Which cubic operators a lower bound can do without

Example 1: arsine with its As–H2, As–H3 and As–H4 bonds stretched to 1.70 Å, in 6-31G*

Arsine (AsH₃, SMILES [AsH3]), with its As–H2, As–H3 and As–H4 bonds stretched from 1.50 to 1.70 Å. Its nuclei are fixed at these points, in Å:
As 0 0.083 0
H2 −0.69 −0.911 −1.194
H3 1.379 −0.911 0
H4 −0.69 −0.911 1.194
We keep 8 electrons in 24 localized RHF/6-31G* orbitals, and freeze 28 core electrons. Filled in Hartree–Fock: 1 = sp(As), 2 = σ(As–H2), 3 = σ(As–H3), 4 = σ(As–H4). Empty: 5 = σ*(As–H2), 6 = σ*(As–H3), 7 = σ*(As–H4). Outer (empty, and beyond the valence shells): 8–21 = s, px, py, pz, dxy, dyz, dz², dxz, dx²−y², dxy′, dyz′, dz²′, dxz′, dx²−y²′ on As; 22 = s on H2; 23 = s on H3; 24 = s on H4.

H is the Hamiltonian in these orbitals, defined by its integrals rounded to doubles, and E₀ is its lowest singlet energy, in this finite basis and not the continuum. Energies are in millihartree, measured from the Hartree–Fock energy, rounded to −2235.59663 hartree. Hartree–Fock means the solution that our iterations reach, which need not be the lowest. Bounds are proved, rounding errors included, and other numbers are only computed. The bounds are rounded outwards, and the windows between them come from the printed numbers. A solve can stop short of its optimum, usually by under 0.1 millihartree, so two solves of the same program can differ slightly.

A lower bound L comes from a semidefinite program that writes H − L as a sum of squares, plus terms that vanish at this electron number and spin. The P, Q and G conditions supply the squares O†O in which O is a sum of terms a_p a_q (P), of terms a†_p a†_q (Q), or of terms a†_p a_q and a constant (G). The T2′ condition supplies (C + u)†(C + u) + (C + v)(C + v)†, whose three-body parts cancel. Here C is a sum of cubic terms a†_p a_q a_r, and u and v are sums of single annihilators. We use the doublet part of T2′, in which C has spin ½ and is a sum of terms E_pq a_r, where E_pq = a†_p↑ a_q↑ + a†_p↓ a_q↓. The dual program minimizes the energy over one- and two-electron density matrices that give the vanishing terms a zero mean and no allowed square a negative one. No real state need have these relaxed density matrices. A square's mean is a quadratic form in its coefficients, so each condition says that this form's matrix has no negative eigenvalue. To write it, we normal-order the terms with respect to Hartree–Fock, and count distinct products of spin-orbital operators as orthonormal.

An upper bound comes from a trial state, for which we try two or more choices of orbitals and starting point, suggested by a rough solve with T2′, and keep the most promising. Apart from the bound, we compute the state's second-order perturbation correction, from a random sample of its terms if there are too many to sum.

A selected-CI trial state of about 1 million determinants in natural orbitals gives E₀ ≤ −140.5, and second-order perturbation theory would lower its energy by 0.07. P, Q and G give E₀ ≥ −173.2, so the window between the bounds is 32.7 wide.

The whole T2′ matrix has rows for 24³ = 13824 index triples pqr. It gives E₀ ≥ −141.7, a window of 1.2. We now shrink it. Each round tries removing each of several sets of triples, solves again, and keeps the removal that loses least per triple. Where two tries are the same up to symmetry, we may solve just one. We stop after 11 rounds, or sooner if we have lost 40% of the whole matrix's gain or have fewer than four candidates.

The sets are built from these groups of orbitals. A group's change in occupation is the sum of |occupation − Hartree–Fock occupation| over its orbitals.
group | orbitals | change in occupation in the trial state
sp(As) | 1 | 0.056
σ(As–H2) | 2, 5 | 0.115
σ(As–H3) | 3, 6 | 0.115
σ(As–H4) | 4, 7 | 0.115
outer(As) | 8–21 | 0.061
outer(H) | 22–24 | 0.007

Two measures of a set come from the present certificate, before any new solve. Its weight is its share of the squared coefficients of all the cubic terms. Its deletion cost is the mean that the squares would have at the relaxed density matrices, where they now vanish, if we just deleted those terms.

We consider the sets of triples with at least k indices in a union of up to k groups, for k = 1, 2 or 3. A round's candidates are those that hold between 5% and 60% of the remaining triples, counting as one any that would remove the same triples. We measure them all, or a random 50 if there are more. If there are more than eight, we try the five with the lowest ratio of deletion cost to (triples removed)^1.5, and three others at random.

Round 1, with 13824 triples. We try 8 of the 28 candidates.
set | triples | weight | deletion cost
(a) at least one index in sp(As) | 1657 | 15% | 39.4
(b) all three indices in outer(As) | 2744 | 14% | 0.44
(c) at least one index in outer(H) | 4563 | 30% | 7.0
(d) all three indices in sp(As) ∪ outer(As) | 3375 | 21% | 9.0
(e) at least two indices in σ(As–H4) ∪ outer(H) | 1550 | 26% | 28.1
(f) all three indices in outer(As) ∪ outer(H) | 4913 | 19% | 0.56
(g) all three indices in sp(As) ∪ outer(As) ∪ outer(H) | 5832 | 27% | 9.4
(h) all three indices in σ(As–H4) ∪ outer(As) ∪ outer(H) | 6859 | 38% | 25.0
Losses (here and below, from the unrounded bounds), smallest first: (b) 0.22, (f) 0.29, (d) 3.5, (g) 3.9, (c) 4.3, (h) 5.9, (e) 6.9, (a) 13.9.
We remove (f), which leaves E₀ ≥ −142.0, a window of 1.5.

Round 2, with 8911 triples. We try 8 of the 31 candidates.
set | triples | weight | deletion cost
(a) at least one index in σ(As–H3) | 3176 | 32% | 45.8
(b) at least one index in σ(As–H4) | 3176 | 32% | 45.8
(c) at least two indices in outer(As) | 4116 | 41% | 8.6
(d) at least one index in outer(H) | 2394 | 29% | 6.7
(e) at least two indices in sp(As) ∪ outer(As) | 4942 | 46% | 31.1
(f) all three indices in sp(As) ∪ σ(As–H2) ∪ outer(As) | 2169 | 28% | 37.4
(g) all three indices in sp(As) ∪ σ(As–H3) ∪ outer(As) | 2169 | 28% | 37.4
(h) all three indices in σ(As–H2) ∪ σ(As–H3) ∪ outer(As) | 3088 | 32% | 48.7
Losses, smallest first: (c) 3.9, (d) 4.3, (f) 12.1, (g) 12.1, (h) 14.5, (e) 16.7, (a) 21.3, (b) 21.3.
We remove (c), which leaves E₀ ≥ −145.9, a window of 5.4.

Round 3, with 4795 triples. We try 8 of the 36 candidates.
set | triples | weight | deletion cost
(a) at least one index in σ(As–H2) | 2000 | 36% | 41.5
(b) at least two indices in σ(As–H3) | 272 | 12% | 22.8
(c) at least one index in σ(As–H3) | 2000 | 36% | 41.5
(d) at least one index in σ(As–H4) | 2000 | 36% | 41.5
(e) at least one index in outer(H) | 2394 | 49% | 5.2
(f) at least two indices in outer(As) ∪ outer(H) | 1953 | 44% | 1.6
(g) all three indices in σ(As–H2) ∪ σ(As–H3) ∪ outer(H) | 316 | 19% | 32.3
(h) all three indices in σ(As–H2) ∪ σ(As–H4) ∪ outer(As) | 736 | 20% | 40.1
Losses, smallest first: (f) 1.5, (e) 4.0, (g) 6.4, (b) 8.7, (h) 14.1, (a) 21.7, (c) 21.7, (d) 21.7.
We remove (f), which leaves E₀ ≥ −147.5, a window of 7.0.

Round 4, with 2842 triples. We try 8 of the 38 candidates.
set | triples | weight | deletion cost
(a) at least one index in σ(As–H2) | 1442 | 43% | 40.2
(b) at least one index in σ(As–H3) | 1442 | 43% | 40.2
(c) at least one index in σ(As–H4) | 1442 | 43% | 40.2
(d) at least one index in outer(H) | 441 | 6.8% | 4.3
(e) at least two indices in σ(As–H3) ∪ outer(As) | 1112 | 35% | 31.8
(f) at least two indices in σ(As–H3) ∪ outer(H) | 452 | 21% | 22.0
(g) all three indices in σ(As–H4) ∪ outer(As) | 176 | 13% | 15.9
(h) all three indices in sp(As) ∪ σ(As–H4) ∪ outer(As) | 405 | 23% | 30.7
Losses, smallest first: (d) 2.5, (g) 5.5, (f) 9.3, (h) 12.6, (e) 17.3, (a) 20.9, (b) 20.9, (c) 20.9.
We remove (d), which leaves E₀ ≥ −150.0, a window of 9.5.

Round 5, with 2401 triples. We try 8 of the 30 candidates.
set | triples | weight | deletion cost
(a) at least one index in σ(As–H3) | 1226 | 43% | 34.3
(b) at least one index in σ(As–H4) | 1226 | 43% | 34.3
(c) at least two indices in sp(As) ∪ σ(As–H3) | 513 | 32% | 36.7
(d) at least two indices in σ(As–H2) ∪ outer(As) | 1076 | 36% | 26.5
(e) at least two indices in σ(As–H3) ∪ outer(As) | 1076 | 36% | 26.5
(f) at least two indices in σ(As–H4) ∪ outer(As) | 1076 | 36% | 26.5
(g) all three indices in sp(As) ∪ σ(As–H2) ∪ outer(As) | 405 | 24% | 26.8
(h) all three indices in sp(As) ∪ σ(As–H3) ∪ σ(As–H4) | 125 | 24% | 33.3
Losses, smallest first: (h) 11.0, (g) 11.5, (e) 15.7, (d) 15.7, (f) 15.7, (c) 15.9, (a) 18.9, (b) 18.9.
We remove (e), which leaves E₀ ≥ −165.6, a window of 25.1.

Of the 31.5 that the whole matrix gains over P, Q and G, 64% of the triples keep 99% and 9.6% of the triples keep 24%.

Example 2: arsine, in cc-pVDZ

The definitions and methods carry over from above, with every symbol now referring to this example.

Arsine (AsH₃, SMILES [AsH3]). Its nuclei are fixed at these points, in Å:
As 0 0.073 0
H2 −0.607 −0.802 −1.051
H3 1.213 −0.802 0
H4 −0.607 −0.802 1.051
We keep 8 electrons in 28 localized RHF/cc-pVDZ orbitals, and freeze 28 core electrons. Filled in Hartree–Fock: 1 = sp(As), 2 = σ(As–H2), 3 = σ(As–H3), 4 = σ(As–H4). Empty: 5 = σ*(As–H2), 6 = σ*(As–H3), 7 = σ*(As–H4). Outer (empty, and beyond the valence shells): 8–16 = s, px, py, pz, dxy, dyz, dz², dxz, dx²−y² on As; 17–20 = s, px, py, pz on H2; 21–24 = s, px, py, pz on H3; 25–28 = s, px, py, pz on H4.

Energies are in millihartree, measured from the Hartree–Fock energy, rounded to −2235.89658 hartree.

A selected-CI trial state of about 1 million determinants in natural orbitals gives E₀ ≤ −155.8, and second-order perturbation theory would lower its energy by 0.30. P, Q and G give E₀ ≥ −186.1, so the window between the bounds is 30.3 wide.

The whole T2′ matrix has rows for 28³ = 21952 index triples pqr. It gives E₀ ≥ −157.0, a window of 1.2. We now shrink it.

The sets are built from these groups of orbitals.
group | orbitals | change in occupation in the trial state
sp(As) | 1 | 0.053
σ(As–H2) | 2, 5 | 0.081
σ(As–H3) | 3, 6 | 0.081
σ(As–H4) | 4, 7 | 0.081
outer(As) | 8–16 | 0.055
outer(H) | 17–28 | 0.030

We consider the sets of triples with at least k indices in a union of up to k groups, for k = 1, 2 or 3.

Round 1, with 21952 triples. We try 8 of the 42 candidates.
set | triples | weight | deletion cost
(a) all three indices in outer(H) | 1728 | 5.0% | 0.37
(b) at least two indices in outer(H) | 8640 | 48% | 8.7
(c) all three indices in sp(As) ∪ outer(H) | 2197 | 6.9% | 1.3
(d) all three indices in σ(As–H2) ∪ outer(H) | 2744 | 20% | 20.3
(e) all three indices in outer(As) ∪ outer(H) | 9261 | 17% | 1.2
(f) all three indices in sp(As) ∪ σ(As–H2) ∪ outer(H) | 3375 | 23% | 25.9
(g) all three indices in sp(As) ∪ σ(As–H3) ∪ outer(H) | 3375 | 23% | 25.9
(h) all three indices in sp(As) ∪ outer(As) ∪ outer(H) | 10648 | 23% | 11.7
Losses (here and below, from the unrounded bounds), smallest first: (a) 0.06, (c) 0.22, (e) 0.42, (d) 2.0, (b) 2.1, (f) 4.0, (g) 4.0, (h) 4.1.
We remove (a), which leaves E₀ ≥ −157.1, a window of 1.3.

Round 2, with 20224 triples. We try 8 of the 40 candidates.
set | triples | weight | deletion cost
(a) at least one index in σ(As–H4) | 4376 | 30% | 50.8
(b) at least two indices in outer(H) | 6912 | 47% | 8.1
(c) at least two indices in σ(As–H3) ∪ outer(H) | 9248 | 57% | 37.8
(d) all three indices in outer(As) ∪ outer(H) | 7533 | 12% | 0.85
(e) all three indices in sp(As) ∪ σ(As–H3) ∪ outer(As) | 1728 | 11% | 33.4
(f) all three indices in sp(As) ∪ outer(As) ∪ outer(H) | 8920 | 18% | 11.3
(g) all three indices in σ(As–H2) ∪ outer(As) ∪ outer(H) | 10439 | 35% | 27.3
(h) all three indices in σ(As–H3) ∪ outer(As) ∪ outer(H) | 10439 | 35% | 27.2
Losses, smallest first: (d) 0.37, (b) 2.0, (f) 4.1, (g) 6.1, (h) 6.1, (e) 7.8, (c) 10.2, (a) 19.0.
We remove (d), which leaves E₀ ≥ −157.4, a window of 1.6.

Round 3, with 12691 triples. We try 8 of the 40 candidates.
set | triples | weight | deletion cost
(a) at least one index in outer(As) | 7560 | 34% | 48.2
(b) at least two indices in outer(H) | 3024 | 49% | 7.0
(c) at least two indices in sp(As) ∪ outer(As) | 2755 | 19% | 31.8
(d) at least two indices in sp(As) ∪ outer(H) | 4186 | 53% | 23.3
(e) at least two indices in σ(As–H2) ∪ σ(As–H3) | 1216 | 13% | 57.5
(f) at least two indices in σ(As–H3) ∪ outer(H) | 5360 | 59% | 36.1
(g) at least two indices in σ(As–H4) ∪ outer(H) | 5360 | 59% | 36.1
(h) all three indices in σ(As–H4) ∪ outer(As) ∪ outer(H) | 2906 | 26% | 25.1
Losses, smallest first: (b) 2.1, (h) 5.8, (d) 7.1, (f) 10.8, (g) 10.8, (c) 12.5, (e) 14.4, (a) 24.6.
We remove (b), which leaves E₀ ≥ −159.5, a window of 3.7.

Round 4, with 9667 triples. We try 8 of the 35 candidates.
set | triples | weight | deletion cost
(a) at least one index in σ(As–H2) | 3512 | 33% | 43.9
(b) at least one index in σ(As–H3) | 3512 | 33% | 43.9
(c) at least two indices in outer(As) | 1701 | 26% | 4.7
(d) at least two indices in σ(As–H2) ∪ outer(As) | 3857 | 47% | 37.3
(e) at least two indices in σ(As–H2) ∪ outer(H) | 2336 | 20% | 26.2
(f) at least two indices in σ(As–H3) ∪ outer(As) | 3857 | 47% | 37.3
(g) at least two indices in σ(As–H4) ∪ outer(As) | 3857 | 47% | 37.3
(h) all three indices in σ(As–H2) ∪ σ(As–H4) ∪ outer(As) | 1468 | 21% | 31.5
Losses, smallest first: (c) 2.1, (e) 8.8, (h) 11.0, (d) 17.1, (f) 17.1, (g) 17.1, (a) 19.1, (b) 19.1.
We remove (c), which leaves E₀ ≥ −161.7, a window of 5.9.

Round 5, with 7966 triples. We try 8 of the 29 candidates.
set | triples | weight | deletion cost
(a) at least one index in σ(As–H2) | 3026 | 35% | 42.3
(b) at least one index in σ(As–H3) | 3026 | 35% | 42.3
(c) at least two indices in σ(As–H2) ∪ outer(H) | 2336 | 26% | 25.2
(d) at least two indices in σ(As–H3) ∪ outer(H) | 2336 | 26% | 25.1
(e) at least two indices in σ(As–H4) ∪ outer(H) | 2336 | 26% | 25.2
(f) at least two indices in outer(As) ∪ outer(H) | 4536 | 56% | 2.8
(g) all three indices in sp(As) ∪ outer(As) ∪ outer(H) | 712 | 11% | 8.5
(h) all three indices in σ(As–H2) ∪ σ(As–H4) ∪ outer(H) | 640 | 10% | 33.1
Losses, smallest first: (f) 3.1, (g) 4.4, (h) 7.6, (c) 10.0, (d) 10.0, (e) 10.0, (a) 19.1, (b) 19.1.
We remove (f), which leaves E₀ ≥ −164.8, a window of 9.0.

Round 6, with 3430 triples. We try 8 of the 39 candidates.
set | triples | weight | deletion cost
(a) at least one index in sp(As) | 946 | 27% | 36.2
(b) at least one index in σ(As–H2) | 1730 | 45% | 39.0
(c) at least one index in σ(As–H3) | 1730 | 45% | 39.0
(d) at least one index in σ(As–H4) | 1730 | 45% | 39.0
(e) at least one index in outer(H) | 1764 | 24% | 20.7
(f) at least two indices in σ(As–H3) ∪ outer(H) | 1040 | 25% | 22.4
(g) all three indices in sp(As) ∪ σ(As–H3) ∪ outer(As) | 270 | 18% | 25.2
(h) all three indices in σ(As–H2) ∪ σ(As–H3) ∪ outer(As) | 496 | 27% | 26.6
Losses, smallest first: (f) 9.4, (e) 9.7, (g) 10.1, (h) 12.2, (a) 15.8, (b) 17.6, (c) 17.6, (d) 17.6.
We remove (e), which leaves E₀ ≥ −174.4, a window of 18.6.

Of the 29.1 that the whole matrix gains over P, Q and G, 58% of the triples keep 99%, 44% of the triples keep 91% and 7.6% of the triples keep 40%.

Example 3: disilane, in 6-31G*

The definitions and methods carry over from above, with every symbol now referring to this example.

Disilane (H₆Si₂, SMILES [SiH3][SiH3], with its heavy atoms numbered from the left). Its nuclei are fixed at these points, in Å:
Si1 0 1.153 0
Si2 0 −1.153 0
H3 0.677 1.714 −1.173
H4 −1.354 1.714 0
H5 0.677 1.714 1.173
H6 −0.677 −1.714 −1.173
H7 −0.677 −1.714 1.173
H8 1.354 −1.714 0
We keep 14 electrons in 38 localized RHF/6-31G* orbitals, and freeze 20 core electrons. Filled in Hartree–Fock: 1 = σ(Si1–Si2), 2 = σ(Si1–H3), 3 = σ(Si1–H4), 4 = σ(Si1–H5), 5 = σ(Si2–H6), 6 = σ(Si2–H7), 7 = σ(Si2–H8). Empty: 8 = σ*(Si1–Si2), 9 = σ*(Si1–H3), 10 = σ*(Si1–H4), 11 = σ*(Si1–H5), 12 = σ*(Si2–H6), 13 = σ*(Si2–H7), 14 = σ*(Si2–H8). Outer (empty, and beyond the valence shells): 15–23 = s, px, py, pz, dxy, dyz, dz², dxz, dx²−y² on Si1; 24–32 = s, px, py, pz, dxy, dyz, dz², dxz, dx²−y² on Si2; 33 = s on H3; 34 = s on H4; 35 = s on H5; 36 = s on H6; 37 = s on H7; 38 = s on H8.

Energies are in millihartree, measured from the Hartree–Fock energy, rounded to −581.30086 hartree.

A selected-CI trial state of about 500,000 determinants in localized orbitals gives E₀ ≤ −200.7, and second-order perturbation theory would lower its energy by 5.7. P, Q and G give E₀ ≥ −267.3, so the window between the bounds is 66.6 wide.

The whole T2′ matrix has rows for 38³ = 54872 index triples pqr. It gives E₀ ≥ −209.4, a window of 8.7. We now shrink it.

We sort the orbitals into classes: f = 1–7 (filled); e = 8–14 (empty valence); o = 15–38 (outer). A pattern such as o†fo stands for the terms a†_p a_q a_r with p in o, one of q and r in f and the other in o.

We consider the patterns with a class for every index.

Round 1, with 54872 triples.
set | triples | weight | deletion cost
f†oo | 4032 | 0.2% | 15.2
e†oo | 4032 | 0.7% | 0.56
o†fo | 8064 | 27% | 6.3
o†eo | 8064 | 18% | 2.7
o†oo | 13824 | 9.0% | 1.4
Losses (here and below, from the unrounded bounds), smallest first: e†oo 0.35, o†oo 0.54, o†eo 0.94, f†oo 2.0, o†fo 2.1.
We remove o†oo, which leaves E₀ ≥ −209.9, a window of 9.2.

Round 2, with 41048 triples. We try 8 of the 9 candidates.
set | triples | weight | deletion cost
f†fo | 2352 | 0.5% | 0.44
f†eo | 2352 | 0.3% | 16.4
f†oo | 4032 | 0.2% | 9.9
e†eo | 2352 | 1.2% | 0.57
e†oo | 4032 | 0.4% | 0.06
o†fe | 2352 | 5.0% | 2.5
o†fo | 8064 | 41% | 8.9
o†eo | 8064 | 12% | 1.7
Losses, smallest first: e†oo 0.24, e†eo 0.43, f†fo 0.50, o†eo 0.85, o†fe 2.0, f†oo 2.1, f†eo 3.6, o†fo 4.6.
We remove e†oo, which leaves E₀ ≥ −210.1, a window of 9.4.

Round 3, with 37016 triples.
set | triples | weight | deletion cost
f†fo | 2352 | 0.5% | 0.64
f†eo | 2352 | 0.2% | 15.5
f†oo | 4032 | 0.1% | 9.3
e†fo | 2352 | 10% | 5.0
e†eo | 2352 | 1.1% | 0.76
o†fe | 2352 | 5.5% | 3.1
o†fo | 8064 | 42% | 9.4
o†eo | 8064 | 11% | 1.8
Losses, smallest first: e†eo 0.35, f†fo 0.45, o†eo 0.82, e†fo 1.5, f†oo 2.0, o†fe 3.4, f†eo 3.5, o†fo 4.8.
We remove o†eo, which leaves E₀ ≥ −211.0, a window of 10.3.

Round 4, with 28952 triples.
set | triples | weight | deletion cost
f†fo | 2352 | 0.4% | 0.55
f†eo | 2352 | 0.2% | 11.6
f†oo | 4032 | 0.1% | 7.4
e†fo | 2352 | 13% | 6.6
e†eo | 2352 | 0.5% | 0.46
o†fe | 2352 | 6.6% | 3.6
o†fo | 8064 | 51% | 12.3
Losses, smallest first: e†eo 0.47, f†fo 0.47, f†oo 2.2, e†fo 2.3, o†fe 3.8, f†eo 3.9, o†fo 5.5.
We remove e†eo, which leaves E₀ ≥ −211.4, a window of 10.7.

Round 5, with 26600 triples.
set | triples | weight | deletion cost
f†fo | 2352 | 0.3% | 0.03
f†eo | 2352 | 0.2% | 10.7
f†oo | 4032 | 0.1% | 6.5
e†fo | 2352 | 13% | 6.2
o†fe | 2352 | 6.9% | 3.4
o†fo | 8064 | 51% | 12.4
Losses, smallest first: f†fo 0.41, f†oo 2.1, e†fo 2.3, f†eo 3.9, o†fe 4.0, o†fo 5.8.
We remove f†fo, which leaves E₀ ≥ −211.8, a window of 11.1.

Round 6, with 24248 triples.
set | triples | weight | deletion cost
f†eo | 2352 | 0.2% | 11.1
f†oo | 4032 | 0.1% | 7.3
e†fo | 2352 | 12% | 6.8
o†fe | 2352 | 6.9% | 4.2
o†fo | 8064 | 52% | 12.5
Losses, smallest first: e†fo 2.3, f†oo 2.6, o†fe 4.2, f†eo 4.5, o†fo 6.8.
We remove f†oo, which leaves E₀ ≥ −214.4, a window of 13.7.

Round 7, with 20216 triples.
set | triples | weight | deletion cost
f†eo | 2352 | 0.1% | 6.4
e†fo | 2352 | 13% | 7.0
o†ff | 1176 | 0.7% | 48.3
o†fe | 2352 | 6.7% | 4.1
o†fo | 8064 | 54% | 14.0
o†ee | 1176 | 1.4% | 0.48
Losses, smallest first: o†ee 0.52, f†eo 3.4, e†fo 3.4, o†fe 4.9, o†fo 9.6, o†ff 14.4.
We remove o†ee, which leaves E₀ ≥ −214.9, a window of 14.2.

Round 8, with 19040 triples.
set | triples | weight | deletion cost
f†eo | 2352 | 0.1% | 6.6
e†fo | 2352 | 13% | 7.4
o†ff | 1176 | 0.7% | 47.7
o†fe | 2352 | 7.1% | 4.3
o†fo | 8064 | 54% | 13.8
Losses, smallest first: f†eo 3.4, e†fo 4.0, o†fe 4.8, o†fo 9.7, o†ff 15.9.
We remove o†fo, which leaves E₀ ≥ −224.7, a window of 24.0.

Round 9, with 10976 triples.
set | triples | weight | deletion cost
f†fe | 686 | 6.1% | 2.3
f†eo | 2352 | 0.2% | 3.0
e†fe | 686 | 13% | 2.7
e†fo | 2352 | 36% | 4.0
o†ff | 1176 | 3.7% | 48.5
o†fe | 2352 | 15% | 2.2
Losses, smallest first: f†eo 1.7, f†fe 2.0, e†fe 2.4, e†fo 3.2, o†fe 5.1, o†ff 21.2.
We remove f†eo, which leaves E₀ ≥ −226.4, a window of 25.7.

Round 10, with 8624 triples.
set | triples | weight | deletion cost
f†fe | 686 | 7.4% | 2.6
e†fe | 686 | 14% | 2.8
e†fo | 2352 | 32% | 3.3
o†ff | 1176 | 3.8% | 48.9
o†fe | 2352 | 16% | 2.5
Losses, smallest first: f†fe 2.7, e†fe 2.7, e†fo 3.6, o†fe 5.4, o†ff 25.1.
We remove e†fo, which leaves E₀ ≥ −230.0, a window of 29.3.

Round 11, with 6272 triples.
set | triples | weight | deletion cost
f†ff | 343 | 35% | 8.1
f†fe | 686 | 12% | 2.7
f†ee | 343 | 0.1% | 0.79
e†ff | 343 | 8.6% | 72.6
e†fe | 686 | 17% | 2.2
e†ee | 343 | 1.5% | 0.28
o†ff | 1176 | 5.7% | 47.6
o†fe | 2352 | 21% | 2.2
Losses, smallest first: f†ee 0.38, e†ee 0.41, e†fe 2.9, f†fe 3.4, o†fe 5.2, f†ff 6.9, e†ff 24.5, o†ff 26.3.
We remove f†ee, which leaves E₀ ≥ −230.3, a window of 29.6.

Of the 57.9 that the whole matrix gains over P, Q and G, 53% of the triples keep 97%, 35% of the triples keep 91% and 11% of the triples keep 64%.

Example 4: trans-diazene with its H1–N2–N3–H4 dihedral at 180°, in 6-31G

The definitions and methods carry over from above, with every symbol now referring to this example.

trans-diazene (H₂N₂, SMILES [H]/N=N/[H], with its heavy atoms numbered from the left), with its H1–N2–N3–H4 dihedral at 180°. Its nuclei are fixed at these points, in Å:
H1 0.653 −1.206 0
N2 −0.18 −0.59 0
N3 0.18 0.59 0
H4 −0.653 1.206 0
We keep 12 electrons in 20 localized RHF/6-31G orbitals, and freeze 4 core electrons. Filled in Hartree–Fock: 1 = σ(H1–N2), 2 = sp(N2), 3 = σ(N2–N3), 4 = πz(N2–N3), 5 = sp(N3), 6 = σ(N3–H4). Empty: 7 = σ*(H1–N2), 8 = σ*(N2–N3), 9 = πz*(N2–N3), 10 = σ*(N3–H4). Outer (empty, and beyond the valence shells): 11 = s on H1; 12–15 = s, px, py, pz on N2; 16–19 = s, px, py, pz on N3; 20 = s on H4.

Energies are in millihartree, measured from the Hartree–Fock energy, rounded to −109.92846 hartree.

A selected-CI trial state of about 1 million determinants in localized orbitals gives E₀ ≤ −245.3, and second-order perturbation theory would lower its energy by 0.34. P, Q and G give E₀ ≥ −307.5, so the window between the bounds is 62.2 wide.

The whole T2′ matrix has rows for 20³ = 8000 index triples pqr. It gives E₀ ≥ −247.5, a window of 2.2. We now shrink it. Where two tries are the same up to symmetry, we may solve just one.

The sets are built from these groups of orbitals. A group's change in occupation is the sum of |occupation − Hartree–Fock occupation| over its orbitals.
group | orbitals | change in occupation in the trial state
N–H bonds | 1, 6, 7, 10 | 0.117
sp(N2) | 2 | 0.026
σ(N2–N3) | 3, 8 | 0.057
πz(N2–N3) | 4, 9 | 0.199
sp(N3) | 5 | 0.026
outer(H) | 11, 20 | 0.004
outer(heavy atoms) | 12–19 | 0.053

We consider the sets of triples with at least k indices in a union of up to k groups, for k = 1, 2 or 3.

Round 1, with 8000 triples. We try 8 of the 52 candidates.
set | triples | weight | deletion cost
(a) at least one index in outer(H) | 2168 | 19% | 6.0
(b) all three indices in outer(heavy atoms) | 512 | 1.7% | 0.16
(c) at least two indices in outer(heavy atoms) | 2816 | 33% | 14.5
(d) at least two indices in N–H bonds ∪ outer(H) | 1728 | 34% | 55.3
(e) all three indices in outer(H) ∪ outer(heavy atoms) | 1000 | 2.9% | 0.26
(f) at least two indices in outer(H) ∪ outer(heavy atoms) | 4000 | 47% | 17.0
(g) all three indices in sp(N2) ∪ πz(N2–N3) ∪ outer(heavy atoms) | 1331 | 25% | 44.3
(h) all three indices in σ(N2–N3) ∪ sp(N3) ∪ outer(heavy atoms) | 1331 | 17% | 27.5
Losses (here and below, from the unrounded bounds), smallest first: (b) 0.11, (e) 0.17, (a) 6.4, (c) 6.9, (f) 8.6, (h) 11.1, (g) 12.1, (d) 22.9.
We remove (e), which leaves E₀ ≥ −247.7, a window of 2.4.

Round 2, with 7000 triples. We try 8 of the 46 candidates.
set | triples | weight | deletion cost
(a) at least one index in outer(H) | 1680 | 18% | 5.4
(b) at least two indices in outer(heavy atoms) | 1920 | 33% | 13.7
(c) at least two indices in sp(N2) ∪ outer(heavy atoms) | 2506 | 40% | 31.7
(d) at least two indices in σ(N2–N3) ∪ outer(H) | 728 | 16% | 25.1
(e) all three indices in σ(N2–N3) ∪ outer(heavy atoms) | 488 | 7.1% | 12.2
(f) at least two indices in sp(N3) ∪ outer(heavy atoms) | 2506 | 40% | 31.7
(g) at least two indices in outer(H) ∪ outer(heavy atoms) | 3000 | 47% | 16.1
(h) all three indices in N–H bonds ∪ πz(N2–N3) ∪ outer(heavy atoms) | 2232 | 35% | 76.6
Losses, smallest first: (e) 5.6, (a) 6.5, (b) 6.8, (g) 8.5, (d) 11.6, (c) 17.2, (f) 17.2, (h) 24.1.
We remove (g), which leaves E₀ ≥ −256.1, a window of 10.8.

Round 3, with 4000 triples. We try 8 of the 49 candidates.
set | triples | weight | deletion cost
(a) at least one index in σ(N2–N3) | 1568 | 31% | 49.5
(b) at least one index in outer(H) | 600 | 6.1% | 4.6
(c) at least two indices in N–H bonds ∪ σ(N2–N3) | 1728 | 59% | 69.6
(d) at least two indices in N–H bonds ∪ sp(N3) | 1250 | 49% | 60.4
(e) at least two indices in N–H bonds ∪ outer(H) | 1120 | 43% | 46.7
(f) at least two indices in N–H bonds ∪ outer(heavy atoms) | 1984 | 54% | 59.3
(g) at least two indices in sp(N2) ∪ outer(heavy atoms) | 490 | 11% | 20.4
(h) at least two indices in σ(N2–N3) ∪ outer(heavy atoms) | 992 | 23% | 29.0
Losses, smallest first: (b) 4.8, (g) 10.5, (h) 21.7, (e) 26.0, (d) 32.3, (f) 34.2, (a) 37.0, (c) 39.6.
We remove (b), which leaves E₀ ≥ −260.9, a window of 15.6.

Round 4, with 3400 triples. We try 8 of the 40 candidates.
set | triples | weight | deletion cost
(a) at least one index in σ(N2–N3) | 1352 | 31% | 48.2
(b) at least two indices in N–H bonds ∪ σ(N2–N3) | 1512 | 60% | 60.9
(c) at least two indices in N–H bonds ∪ outer(heavy atoms) | 1888 | 55% | 50.7
(d) at least two indices in σ(N2–N3) ∪ πz(N2–N3) | 736 | 26% | 59.0
(e) at least two indices in σ(N2–N3) ∪ sp(N3) | 432 | 19% | 30.6
(f) at least two indices in σ(N2–N3) ∪ outer(heavy atoms) | 968 | 23% | 27.9
(g) all three indices in N–H bonds ∪ σ(N2–N3) ∪ outer(heavy atoms) | 1080 | 49% | 43.9
(h) all three indices in πz(N2–N3) ∪ sp(N3) ∪ outer(heavy atoms) | 243 | 10% | 31.7
Losses, smallest first: (h) 10.7, (e) 18.3, (f) 20.7, (g) 23.3, (d) 29.0, (c) 30.9, (a) 34.7, (b) 35.7.
We remove (c), which leaves E₀ ≥ −291.9, a window of 46.6.

Of the 60.0 that the whole matrix gains over P, Q and G, 88% of the triples keep 100% and 19% of the triples keep 26%.